Frustrated array of π junctions on the kagome bilayer: moment bootstrap

On the infinite kagome bilayer (one layer directly above the other), each site has a phase θ and an integer charge n = −i∂/∂θ. A site has 4 in-plane bonds and 1 interlayer bond. With θ_ij = θ_i − θ_j,
H = ½ Σ n_i² + Σ_in-plane cos θ_ij + 3 Σ_interlayer cos θ_ij.
Bound the ground-state energy per site, e.

Bounds and proved ranges are rounded outwards (lower ends down, upper ends up). Gaps come from the rounded bounds.

A first lower bound is an uncertainty relation. Let C + iS = −Σ_in-plane exp i(θ − θ_j) − 3 exp i(θ − θ_interlayer) around a site, so that C² + S² ≤ 49. For A = n − i(1/4)S, A†A ≥ 0 reads n² ≥ ¼C − (1/16)S². A site's energy is at least ½n² − ½C ≥ (1/32)C² − (3/8)C − 49/32, so e ≥ −85/32.

Trial states give the upper bounds −1.443 from a mean-field product with |⟨exp iθ⟩| = 0.88; −1.502 from a product of clusters of 4 sites.

The bootstrap works with the moments of a large periodic lattice's ground state, which stays a ground state when averaged over the space group, complex conjugation, the global phase and (θ, n) → (−θ, −n). Let 1 be a neighbour of site 0 across an in-plane bond and 2 be a neighbour across an interlayer bond, with a prime for another such neighbour, and average over the choices. Products are Weyl-ordered. Then
e = ½⟨n²⟩ + 2⟨cos(θ₀ − θ₁)⟩ + (3/2)⟨cos(θ₀ − θ₂)⟩.
Minimizing this under constraints that the ground state obeys gives a lower bound. For any operators O, the matrix ⟨O†O′⟩ is positive (positivity), and ⟨[H, O]⟩ = 0 (stationarity). As no O can lower the energy, the matrix G(O, O′) = ½⟨O†[H, O′] + O′†[H, O]⟩ is positive too (stability). For example,
⟨[H, n₀ exp i(θ₀ − θ₁)]⟩ = 1/2 + (3/2)⟨cos(θ₁ − θ₁′)⟩ + (3/2)⟨cos(θ₁ − θ₂)⟩ − ⟨n₀n₁ cos(θ₀ − θ₁)⟩ + ⟨n₀² cos(θ₀ − θ₁)⟩ − ½⟨cos(2θ₀ − 2θ₁)⟩ − (3/2)⟨cos(2θ₀ − θ₁ − θ₁′)⟩ − (3/2)⟨cos(2θ₀ − θ₁ − θ₂)⟩ = 0
⟨[H, n₀ exp i(θ₀ − θ₂)]⟩ = 3/2 + 2⟨cos(θ₁ − θ₂)⟩ − ⟨n₀n₂ cos(θ₀ − θ₂)⟩ + ⟨n₀² cos(θ₀ − θ₂)⟩ − (3/2)⟨cos(2θ₀ − 2θ₂)⟩ − 2⟨cos(2θ₀ − θ₁ − θ₂)⟩ = 0
G(n, n) = −2⟨cos(θ₀ − θ₁)⟩ − (3/2)⟨cos(θ₀ − θ₂)⟩
G(exp(iθ), exp(iθ)) = 1/2
G(n exp(iθ), n exp(iθ)) = 1/8 + (3/2)⟨n²⟩ − 2⟨cos(θ₀ − θ₁)⟩ − (3/2)⟨cos(θ₀ − θ₂)⟩
G(exp(iθ), n exp(iθ)) = 1/4 + ⟨n²⟩

The first rung is positivity for the operators 1, n₀, and n_j and exp ±iθ_0j for the 5 neighbours j of site 0. Later rungs add stationarity and stability, which grow with the moments in use, and these groups of operators (not counting any that the first rung has):
phases (18 operators): exp iθ within two steps
far (48 operators): n and exp iθ_ij on bonds with an end within one step
two-step (44 operators): exp iθ_ik for two-step paths ijk that contain site 0
doubles (70 operators): exp 2iθ_ij on bonds at site 0, and exp ±i(θ_ji + θ_jk) for paths ijk that contain site 0
kicks (32 operators): exp iθ_i times 1, n_i, n_j or exp iθ_ij on the same bonds
currents (20 operators): n_i exp ±iθ_ij there
Each dual certificate is checked in interval arithmetic. Its residual is controlled by a priori bounds from ⟨n²⟩ ≤ 7.1, which holds because e is at most the energy of n = 0.

Each row keeps the earlier constraints. Where there was a choice, the first column shows the gap that each candidate would leave, and the best was taken. Gaps to −1.502 are relative to the best trial state's gain over the state n = 0, which is 1.502.
gap if added | added | moments | largest matrix | e ≥ | gap | seconds (other candidates excluded)
– | first rung | 17 | 17 | −1.748 | 16% | 0.01
phases 16%, far 15%, two-step 11%, doubles 8.4%, kicks 9.7%, currents 9.9%, stationarity 16%, stability 16% | doubles | 284 | 87 | −1.628 | 8.4% | 0.3
phases 8.4%, far 6.5%, two-step 6.4%, kicks 7.8%, currents 6.1%, stationarity 8.4%, stability 8.4% | currents | 325 | 107 | −1.593 | 6.1% | 0.3
phases 6.1%, far 4.9%, two-step 5.0%, kicks 6.1%, stationarity 6.1%, stability 5.9% | far | 562 | 155 | −1.575 | 4.9% | 1
phases 4.9%, two-step 4.5%, kicks 4.9%, stationarity 4.7%, stability 4.6% | two-step | 861 | 195 | −1.569 | 4.5% | 3
phases 4.5%, kicks 4.5%, stationarity 4.3%, stability 4.3% | stability | 1573 | 195 | −1.567 | 4.3% | 12
phases 4.3%, kicks 4.3%, stationarity 4.1% | stationarity | 1573 | 195 | −1.564 | 4.1% | 15
phases 4.1%, kicks 4.1% | phases | 1573 | 195 | −1.564 | 4.1% | 14
– | kicks | 1600 | 195 | −1.564 | 4.1% | 14
The last rung has 108 stationarity equations. Its gap is 4.9% without currents, 4.9% without doubles, 4.7% without far, 4.4% without two-step, 4.3% without stability, 4.3% without stationarity and still 4.1% without phases or without kicks.

Some optimal moments of the first and last rungs follow. They are uncertified, and quantities at an optimum use their unrounded values. Extremizing a moment on the last rung, with the energy held below the best trial state's, proves a range for it. A dash marks a first-rung moment that isn't in e, or a range that wasn't calculated.
moment | first rung | last rung | proved range
⟨n²⟩ | 0.64 | 0.86 | 0.76 to 1.00
⟨cos(θ₀ − θ₁)⟩ | −0.425 | −0.382 | −0.394 to −0.335
⟨cos(θ₀ − θ₂)⟩ | −0.813 | −0.820 | −0.823 to −0.765
⟨n₀n₁⟩ | – | −0.072 | –
⟨cos(2θ₀ − 2θ₁)⟩ | – | −0.166 | –
At the last optimum, G(exp(iθ), n exp(iθ))² ≤ G(exp(iθ), exp(iθ)) G(n exp(iθ), n exp(iθ)) reads 1.11² ≤ 0.500 × 3.41. In all, −1.564 ≤ e ≤ −1.502. Fitted to the last rung's moments, the operator A ≈ n₀ + 0.48i Σ_in-plane sin θ_0j + 1.23i Σ_interlayer sin θ_0j + 0.082i Σ_in-plane sin 2θ_0j + 0.19i Σ_interlayer sin 2θ_0j has ⟨A†A⟩ = 0.016 before rounding, against 0.86 for its first term alone, so its square is a nearly tight constraint.

With doubles, currents, far, two-step and stability added, at other Josephson couplings:
factor | e ≥ | trial state's e | ⟨n²⟩
1/4 | −0.213 | −0.166 | 0.13 to 0.51
1/2 | −0.621 | −0.566 | 0.34 to 0.74
2 | −3.636 | −3.558 | 1.04 to 1.52
4 | −8.03 | −7.91 | 1.61 to 2.22